Necessary and sufficient conditions for the well 1/(1 + r⁸) to bind in two dimensions

In the continuum in two dimensions, H = −∇² − g v(r) (ħ = 1, mass ½), with v(r) = 1/(1 + r⁸). For angular momenta m = 1, 2, 3, 4, 5, 7 and 8, bound the coupling at which the first bound state appears.

Bounds and their coefficients are rounded outwards (lower bounds down, sufficient couplings up). The table of lower bounds and the errors come from the printed numbers.

With t = ln r and λ = m, a sector binds exactly when some w(t), which stands for the radial function, has ∫(w′² + λ²w²) dt < g∫q w² dt, where q = r²v. Hölder's inequality and the sharp Sobolev inequality on the line then require g^p I(p) ≥ C(2λ)^(2p−1), with I(p) = ∫q^p dt and C = p^p Γ(p)²/((p − 1)^(p−1) Γ(2p)) (Glaser–Martin–Grosse–Thirring). p = 1 is Bargmann's condition.

I(1) = ∫ r/(1 + r⁸) dr ≈ 0.555360, so g ≥ 3.6012λ
I(5/4) = ∫ r^(3/2)/(1 + r⁸)^(5/4) dr ≈ 0.411137, so g ≥ 5.2501λ^(6/5)
I(3/2) = ∫ r²/(1 + r⁸)^(3/2) dr ≈ 0.314866, so g ≥ 5.5177λ^(4/3)
I(2) = ∫ r³/(1 + r⁸)² dr = π/16 ≈ 0.196350, so g ≥ 5.2117λ^(3/2)
I(3) = ∫ r⁵/(1 + r⁸)³ dr ≈ 0.08677506, so g ≥ 4.3616λ^(5/3)
I(4) = ∫ r⁷/(1 + r⁸)⁴ dr = 1/24 ≈ 0.0416667, so g ≥ 3.7978λ^(7/4)
I(6) = ∫ r¹¹/(1 + r⁸)⁶ dr = 7π/2048 ≈ 0.0107379, so g ≥ 3.1764λ^(11/6)
p → ∞ is Hardy's bound. q peaks at r ≈ 0.872, where dq/dr = −2r(3r⁸ − 1)/(1 + r⁸)² vanishes, and q ≤ 0.56988 gives g ≥ 1.7547λ².

The resulting lower bounds on g are:
m | p = 1 | 5/4 | 3/2 | 2 | 3 | 4 | 6 | ∞
1 | 3.60 | 5.25 | 5.517 | 5.21 | 4.36 | 3.79 | 3.17 | 1.75
2 | 7.20 | 12.0 | 13.90 | 14.74 | 13.8 | 12.7 | 11.3 | 7.01
3 | 10.8 | 19.6 | 23.8 | 27.08 | 27.21 | 25.9 | 23.8 | 15.7
4 | 14.4 | 27.7 | 35.0 | 41.6 | 43.96 | 42.9 | 40.3 | 28.0
5 | 18.0 | 36.2 | 47.1 | 58.2 | 63.76 | 63.49 | 60.7 | 43.8
7 | 25.2 | 54.2 | 73.8 | 96.5 | 111.7 | 114.40 | 112.5 | 85.9
8 | 28.8 | 63.6 | 88.2 | 117 | 139.5 | 144.52 | 143.7 | 112

Any trial w gives a sufficient coupling, the left side's integral over the right's. Calogero's has a kink at r = R, and the Sobolev optimizers are smooth.
m = 1: min(r/R, R/r) with R = 0.81 gives 2/0.30709, or 6.52. √sech(2 ln(r/0.77)) gives (3π/4)/0.421531, or 5.590.
m = 2: min(r/R, R/r)² with R = 0.83 gives 4/0.20966, or 19.1. sech(2 ln(r/0.79)) gives (16/3)/0.357499, or 14.919.
m = 3: min(r/R, R/r)³ with R = 0.84 gives 6/0.15781, or 38.1. sech(3 ln(r/0.82)) gives 8/0.284934, or 28.08.
m = 4: min(r/R, R/r)⁴ with R = 0.86 gives 8/0.12578, or 63.7. sech²(2 ln(r/0.82)) gives (64/5)/0.288533, or 44.37.
m = 5: min(r/R, R/r)⁵ with R = 0.86 gives 10/0.10432, or 95.9. sech²(5 ln(r/0.83)/2) gives 16/0.2483702, or 64.42.
m = 7: min(r/R, R/r)⁷ with R = 0.86 gives 14/0.077374, or 181. sech³(7 ln(r/0.84)/3) gives (128/5)/0.222626, or 115.00.
m = 8: min(r/R, R/r)⁸ with R = 0.87 gives 16/0.068388, or 234. sech³(8 ln(r/0.84)/3) gives (1024/35)/0.200674, or 145.80.

A validated node count gives the true thresholds, and relative errors are measured from the middle of its interval. The table has them for the better upper bound and for the best finite p above. Its last columns share out the latter's loss, unless that is negligible, between the two inequalities, in the true state (uncertified).
m | between | upper bound's error | p | its error | Hölder's share | Sobolev's
1 | 5.5771 and 5.5772 | 0.23% | 3/2 | 1.1% | 83% | 17%
2 | 14.8820 and 14.8821 | 0.25% | 2 | 0.95% | 80% | 20%
3 | 27.788 and 27.789 | 1.0% | 3 | 2.1% | 66% | 34%
4 | 44.253 and 44.254 | 0.26% | 3 | 0.66% | 75% | 25%
5 | 64.257 and 64.258 | 0.25% | 3 | 0.77% | 75% | 25%
7 | 114.847 and 114.848 | 0.13% | 4 | 0.39% | 76% | 24%
8 | 145.422 and 145.423 | 0.26% | 4 | 0.62% | 70% | 30%